Eight spin-polarized fermions on Haldane's sphere at 2l = 25 with Gaussian repulsion in the n = 2 level

N = 8 spin-polarized fermions share the 26 orbitals of one Landau level on a sphere, a finite shell with l = 25/2. That is one flux quantum below the value 2l = (7/2) N − 2 of Jain's ν = 2/7 state. With n_m the number of pairs of angular momentum 2l − m (m odd), and Haldane's pseudopotentials V_m as coefficients,
H = 0.111 n₁ + 0.088 n₃ + 0.058 n₅ + 0.027 n₇ + 0.009 n₉ + 0.003 n₁₁ + 0.001 n₁₃.
These are the rounded values for exp(−r²/2) in the n = 2 Landau level, with r the chord in magnetic lengths ℓ and radius √(21/2). There is no neutralizing background. Bound the ground-state energy E.

Bounds are rounded outwards (lower ones down, upper ones up), and the certificate's constant down. Gaps come from the printed numbers, and the shares of the excess are rounded to sum to 100%.

The 13 numbers n_m ≥ 0 sum to 28. Spread evenly over the pair states they give 1.136, the mean energy of all 1,562,275 states. The occupations 11000000000000011111100000 of the L_z orbitals give E ≤ 0.856. An unrestricted determinant (70 ms) gives E ≤ 0.811. The best vector in 33,885 occupation states (2 s) gives E ≤ 0.775. Gaps to the best upper bound are given as shares of the 0.361 gained below that mean.

Minimizing ⟨H⟩ over mean n_m, under conditions that every state obeys, bounds E from below. The rank-k density multipole has the square G_k = 8 + 2 Σ R_k(m) n_m ≥ 0, where the 6j symbol in R_k(m) = 26(−1)^m{25/2 25/2 25−m; 25/2 25/2 k} makes it a polynomial in x = (25 − m)(26 − m)/337.5 − 1: R₁ = x, R₂ = (675 x² + 2 x − 225)/448.
With G₁ alone, the minimum 0.376 has n₇ = 242/35 and n₉ = 738/35, where R₁ ≈ 0.013, −0.194 and G₁ = 0. Dually, with rounded multipliers, every V_m ≥ 0.0258 + 0.0868 R₁, and Σ R_k n_m ≥ −4, so E ≥ 28·0.0258 − 4·0.0868 ≥ 0.375.
With G₁ and G₂ alone, the minimum 0.655 has n₁ ≈ 4.25, n₉ ≈ 20.40 and n₂₅ ≈ 3.35, where R₂ ≈ 0.413, −0.446, 1.000 and G₁ = G₂ = 0. Dually, again with rounded multipliers, every V_m ≥ 0.0389 + 0.0740 R₁ + 0.0350 R₂, so E ≥ 28·0.0389 − 4·0.1090 ≥ 0.653.
With G₁, …, G₅ alone, the minimum 0.691 has n₁ ≈ 4.35, n₇ ≈ 2.54, n₉ ≈ 15.49 and n₁₇ ≈ 5.61, where R₅ ≈ −0.438, 0.053, −0.297, 0.421 and G₁ = G₂ = G₅ = 0.
With G₁, …, G₆ alone, the minimum 0.701 has n₁ ≈ 4.74, n₇ ≈ 2.06, n₉ ≈ 13.13, n₁₃ ≈ 2.05 and n₁₅ ≈ 6.02, where R₆ ≈ −0.461, −0.315, −0.129, 0.308, −0.018 and G₁ = G₂ = G₅ = G₆ = 0.
Each row gives the bound, and the multipole that its minimum violates most, both from unrounded n_m.
conditions | E ≥ | gap | worst multipole | time
G_k, k ≤ 1 | 0.376 | 111% | G₂ = −18 | <1 ms
G_k, k ≤ 2 | 0.655 | 33% | G₅ = −15 | <1 ms
G_k, k ≤ 3 | 0.655 | 33% | G₅ = −15 | <1 ms
G_k, k ≤ 4 | 0.655 | 33% | G₅ = −15 | 1 ms
G_k, k ≤ 5 | 0.691 | 23% | G₆ = −5.7 | 2 ms
G_k, k ≤ 6 | 0.701 | 20% | G₁₈ = −2.4 | 2 ms
G_k, k ≤ 8 | 0.701 | 20% | G₁₈ = −2.4 | 3 ms
G_k, k ≤ 10 | 0.703 | 20% | G₁₈ = −2.0 | 3 ms
G_k, k ≤ 12 | 0.703 | 20% | G₁₈ = −2.0 | 5 ms
G_k, k ≤ 16 | 0.703 | 20% | G₁₈ = −2.0 | 7 ms
G_k, k ≤ 20 | 0.704 | 20% | all ≥ 0 | 10 ms
Onsager's choice, subtracting the potential's own multipole expansion, gives 0.623 (gap 42%).

A rounded certificate for the full linear program subtracts
0.0393 G₁ + 0.0165 G₂ + 0.006 G₅ + 0.0026 G₆ + 0.0014 G₁₈
from H, leaving the constant −0.52640 and pair energies ≥ 0.04386. So E ≥ 28·0.04386 − 0.52640 ≥ 0.701. The best trial state's excess of 0.074 over that sits, by unrounded values, in G₅ (27%), G₂ (22%), G₆ (15%), n₅ (12%), G₁₈ (10%) and n₁₉ (3%), with the other 11% in smaller terms. The unrounded certificate, which isn't printed, proves the stronger 0.704.

For cubic O, O†O + OO† has no three-body part, so it constrains the n_m too. Its positivity for O = a†a†a† (T1: 33 blocks up to 4×4, 40 ms) leaves the bound as it is. Adding O = a†a†a (T2: 37 blocks up to 13×13, 0.2 s) gives 0.750 (gap 6.9%). In all, 0.750 ≤ E ≤ 0.775, with the lower bound from the run with T2, whose own certificate isn't printed.

The mean n_m for m ≤ 19 at each optimum, and the structure factor from all the unrounded n_m (uncertified):
m | x | spread evenly | linear program | + T1, T2 | best trial
1 | 0.78 | 4.22 | 4.66 | 4.44 | 3.96
3 | 0.50 | 3.88 | 0 | 0.15 | 0.36
5 | 0.24 | 3.53 | 0 | 0.64 | 2.27
7 | 0.01 | 3.19 | 2.73 | 5.40 | 4.15
9 | −0.19 | 2.84 | 12.25 | 4.81 | 4.63
11 | −0.38 | 2.50 | 0 | 4.64 | 4.90
13 | −0.54 | 2.15 | 3.76 | 3.60 | 3.27
15 | −0.67 | 1.81 | 3.21 | 2.58 | 2.22
17 | −0.79 | 1.46 | 1.39 | 1.37 | 1.37
19 | −0.88 | 1.12 | 0 | 0.36 | 0.62
G_k/8 for k = 1, …, 12, linear program: 0, 0, 2.42, 0.95, 0, 0, 0.97, 1.28, 0.07, 0.55, 1.69, 1.11.
+ T1, T2: 0.00, 0.10, 2.25, 0.78, 0.27, 0.33, 0.58, 0.91, 0.81, 0.77, 0.81, 1.01.
Best trial: 0.00, 0.12, 1.98, 0.83, 0.41, 0.52, 0.62, 0.69, 0.84, 0.96, 0.91, 0.95.

Adding ⟨H⟩ ≤ 0.775 and extremizing each quantity proves that every ground state has 2.74 ≤ ⟨n₁⟩ ≤ 4.85, ⟨n₃⟩ ≤ 3.02, 9.07 ≤ ⟨G₃⟩ ≤ 18.58 and G₁ ≤ 0.667. As L(L + 1) = 168.75 G₁, its angular momentum is L ≤ 10, out of a possible 72.